Young-diagram inequalities for the SU(3) J₁–J₂ chain

For each n ∈ ℤ, the site aₙ has three states (colours), P swaps two sites, and

H = Σₙ [4 P(aₙ, aₙ₊₁) + P(aₙ, aₙ₊₂)].

Bound the ground-state energy per site, e, in exact rationals.

Bounds and percentage ranges are rounded outwards (lower ends down, upper ends up), but values after ≈ are rounded to the nearest. The gap and percentages come from the printed bounds.

Averaged over n, let x = ⟨P(aₙ, aₙ₊₁)⟩ and y = ⟨P(aₙ, aₙ₊₂)⟩, so that e = 4x + y. A block here is two groups of sites, with one coupling inside each and one between them. The sum P(A) of all swaps in a group equals Σ(column − row) over the boxes of its Young diagram, which has at most three rows and is written by row lengths. The swaps across are P(A; B) = P(A ∪ B) − P(A) − P(B), and α⊗β → γ gives the diagrams of A, B and A ∪ B. A block's lowest level is a linear inequality on the means, and a linear program combines these.

Single bonds give x ≥ −1 and y ≥ −1, so e ≥ −4 − 1 = −5. Such blocks of three gain nothing in x and y alone.

Blocks of up to four sites:
- P(a₁, a₄; a₂, a₃) is least for [11]⊗[2] → [211], at −2 + 1 − 1 = −2, tied with [2]⊗[11] → [211] and [2]⊗[2] → [22], so x + y ≥ −1 (the last optimum had −2).
- 2P(a₁, a₃; a₂) − P(a₁, a₃) is least for [11]⊗[1] → [111], at 2(−3 + 1) − (−1) = −3, tied with [2]⊗[1] → [21], so 4x − y ≥ −3.
Then e = (8/5)(x + y) + (3/5)(4x − y) ≥ −8/5 − 9/5 = −17/5 = −3.4. An optimal point is x = −4/5, y = −1/5. Such blocks of five or six gain nothing in x and y alone.

All two-group blocks of up to six among seven consecutive sites, with 6 unknowns, stay at −17/5.

From above, take products of antisymmetrized blocks. A swap is −1 inside one, and between blocks its mean is the chance of equal colours. Periods of 1, 2, 3 and 4 sites were searched.
- Single sites, repeated every three sites: give colour 1 to a₁, colour 2 to a₂ and colour 3 to a₃. Then x = 0 and y = 0, so e ≤ 0.
- Pairs, repeated every four sites: antisymmetrize a₁a₂ in colours {1, 2} and a₃a₄ in colours {1, 3}. Then x = (−2×1 + 2×1/4)/4 = −3/8 and y = 1/4, so e ≤ −5/4 = −1.25.
- Up to three sites, repeated every three sites: antisymmetrize a₁a₂a₃ in a singlet. Then x = (−2×1 + 1/3)/3 = −5/9 and y = (−1 + 2×1/3)/3 = −1/9, so e ≤ −7/3 ≈ −2.3333.

Numerically, weighted clusters of 9 sites certify e ≥ −2.953 (5 s), and a matrix-product state of bond dimension 32 certifies e ≤ −2.786 (1 s). The gap between the rational bounds −17/5 and −7/3 is 1.07, about 24% of the best upper bound's depth below the infinite-temperature energy of 5/3. By the numerical bounds, the rational lower bound's own error is 41 to 58% of that gap.

The matrix-product state has x = −0.696 and y = −0.001 (uncertified). Its excess over −17/5, which includes its own error, is the sum of each inequality's slack times its multiplier:

inequality | slack | multiplier | product
x + y ≥ −1 | 0.303 | 8/5 | 0.485
4x − y ≥ −3 | 0.217 | 3/5 | 0.130

These products, from the rounded means, add up to 0.615.

With coupling J on the y bonds, e = 4x + Jy. The inequalities above give:

J | optimal x, y | e ≥
0 to 4 | −4/5, −1/5 | −16/5 − (1/5)J
4 to 16 | 0, −1 | −J